Kerr modes with pair creation on an open chain of three sites

The a are boson annihilation operators, with no limit on the numbers n = a†a. Enclose the lowest eigenvalue E₀ of
  (a) H = −4a₁†a₁ + a₂†a₂ − 4a₃†a₃ + a₁†²a₁² + a₂†²a₂² + a₃†²a₃² − (3a₁a₂ + 8a₁² + 3a₂a₃ + 4a₂² + 2a₃² + h.c.)
  (b) H = −2a₁†a₁ − 2a₂†a₂ − 2a₃†a₃ + a₁†²a₁² + 2a₂†²a₂² + 2a₃†²a₃² − (6a₁a₂ + 6a₂a₃ + 6a₂² + h.c.)
  (c) H = −2a₁†a₁ − 4a₂†a₂ − 2a₃†a₃ + a₁†²a₁² + 2a₂†²a₂² + a₃†²a₃² − (6a₁a₂ + 6a₁² + 6a₂a₃ + 6a₃² + h.c.)
  (d) H = a₁†a₁ − 8a₂†a₂ + a₃†a₃ + a₁†²a₁² + 2a₂†²a₂² + a₃†²a₃² − (4a₁a₂ + 2a₁² + 3a₂a₃ + 2a₂² + 8a₃² + h.c.)

Bounds are rounded outwards (lower ones down, upper ones up). Percentages come from the rounded numbers as printed.

(a) With |A|² = A†A, put each term that changes the n's into a square:
  (1/4)|3a₁ − 4a₂†|² = 4 + (9/4)a₁†a₁ + 4a₂†a₂ − (3a₁a₂ + h.c.)
  3|a₂ − a₃†|² = 3 + 3a₂†a₂ + 3a₃†a₃ − (3a₂a₃ + h.c.)
  (8/11)|−11 + a₁²|² = 88 + (8/11)a₁†²a₁² − (8a₁² + h.c.)
  (4/7)|−7 + a₂²|² = 28 + (4/7)a₂†²a₂² − (4a₂² + h.c.)
  (2/5)|−5 + a₃²|² = 10 + (2/5)a₃†²a₃² − (2a₃² + h.c.)
Since a†²a² = n(n − 1), what is left is −133 and a function of each whole number n:
  (3/11)n₁(n₁ − 1) − (25/4)n₁ ≥ −39, at n₁ = 12
  (3/7)n₂(n₂ − 1) − 6n₂ ≥ −24, at n₂ = 7
  (3/5)n₃(n₃ − 1) − 7n₃ ≥ −24, at n₃ = 6
The squares are nonnegative, so adding all this gives E₀ ≥ −220.

For an upper bound, take coherent states with α = (3.5, 2.5, 2.5), which replace each a and a† by its α. Then ⟨H⟩ = −4·12.25 + 6.25 − 4·6.25 + 150.0625 + 39.0625 + 39.0625 − 6·8.75 − 16·12.25 − 6·6.25 − 8·6.25 − 4·6.25 = −200.5625.

Hence −220 ≤ E₀ ≤ −200.5625, a gap of 9.7% of the trial energy's depth below the vacuum (at 0).

(b) Take
  (3/10)|5a₁ − 4a₂†|² = 24/5 + (15/2)a₁†a₁ + (24/5)a₂†a₂ − (6a₁a₂ + h.c.)
  (3/10)|4a₂ − 5a₃†|² = 15/2 + (24/5)a₂†a₂ + (15/2)a₃†a₃ − (6a₂a₃ + h.c.)
  |−6 + a₂²|² = 36 + a₂†²a₂² − (6a₂² + h.c.)
What is left is −483/10 and
  n₁(n₁ − 1) − (19/2)n₁ ≥ −55/2, at n₁ = 5
  n₂(n₂ − 1) − (58/5)n₂ ≥ −198/5, at n₂ = 6
  2n₃(n₃ − 1) − (19/2)n₃ ≥ −33/2, at n₃ = 3
So E₀ ≥ −1319/10 = −131.9.

For an upper bound, take coherent states with α = (2.2, 2.4, 1.6). Then ⟨H⟩ = −2·4.84 − 2·5.76 − 2·2.56 + 23.4256 + 2·33.1776 + 2·6.5536 − 12·5.28 − 12·3.84 − 12·5.76 = −101.992.

Hence −131.9 ≤ E₀ ≤ −101.992, a gap of 29% of the trial energy's depth below the vacuum (at 0).

(c) Take
  (3/10)|4a₁ − 5a₂†|² = 15/2 + (24/5)a₁†a₁ + (15/2)a₂†a₂ − (6a₁a₂ + h.c.)
  |3a₂ − 2a₃†|² = 4 + 9a₂†a₂ + 4a₃†a₃ − (6a₂a₃ + h.c.)
  (2/3)|−9 + a₁²|² = 54 + (2/3)a₁†²a₁² − (6a₁² + h.c.)
  (2/3)|−9 + a₃²|² = 54 + (2/3)a₃†²a₃² − (6a₃² + h.c.)
What is left is −239/2 and
  (1/3)n₁(n₁ − 1) − (34/5)n₁ ≥ −572/15, at n₁ = 11
  2n₂(n₂ − 1) − (41/2)n₂ ≥ −63, at n₂ = 6
  (1/3)n₃(n₃ − 1) − 6n₃ ≥ −30, at n₃ = 9
So E₀ ≥ −7519/30 ≥ −250.6334.

For an upper bound, take coherent states with α = (3, 2, 3). Then ⟨H⟩ = −2·9 − 4·4 − 2·9 + 81 + 2·16 + 81 − 12·6 − 12·9 − 12·6 − 12·9 = −218.

Hence −250.6334 ≤ E₀ ≤ −218, a gap of 15% of the trial energy's depth below the vacuum (at 0).

(d) Take
  (1/5)|5a₁ − 4a₂†|² = 16/5 + 5a₁†a₁ + (16/5)a₂†a₂ − (4a₁a₂ + h.c.)
  (1/4)|4a₂ − 3a₃†|² = 9/4 + 4a₂†a₂ + (9/4)a₃†a₃ − (3a₂a₃ + h.c.)
  (1/2)|−4 + a₁²|² = 8 + (1/2)a₁†²a₁² − (2a₁² + h.c.)
  (2/5)|−5 + a₂²|² = 10 + (2/5)a₂†²a₂² − (2a₂² + h.c.)
  (8/9)|−9 + a₃²|² = 72 + (8/9)a₃†²a₃² − (8a₃² + h.c.)
What is left is −1909/20 and
  (1/2)n₁(n₁ − 1) − 4n₁ ≥ −10, at n₁ = 4
  (8/5)n₂(n₂ − 1) − (76/5)n₂ ≥ −44, at n₂ = 5
  (1/9)n₃(n₃ − 1) − (5/4)n₃ ≥ −25/6, at n₃ = 6
So E₀ ≥ −9217/60 ≥ −153.6167.

For an upper bound, take coherent states with α = (2, 2.2, 3). Then ⟨H⟩ = 4 − 8·4.84 + 9 + 16 + 2·23.4256 + 81 − 8·4.4 − 4·4 − 6·6.6 − 4·4.84 − 16·9 = −136.0288.

Hence −153.6167 ≤ E₀ ≤ −136.0288, a gap of 13% of the trial energy's depth below the vacuum (at 0).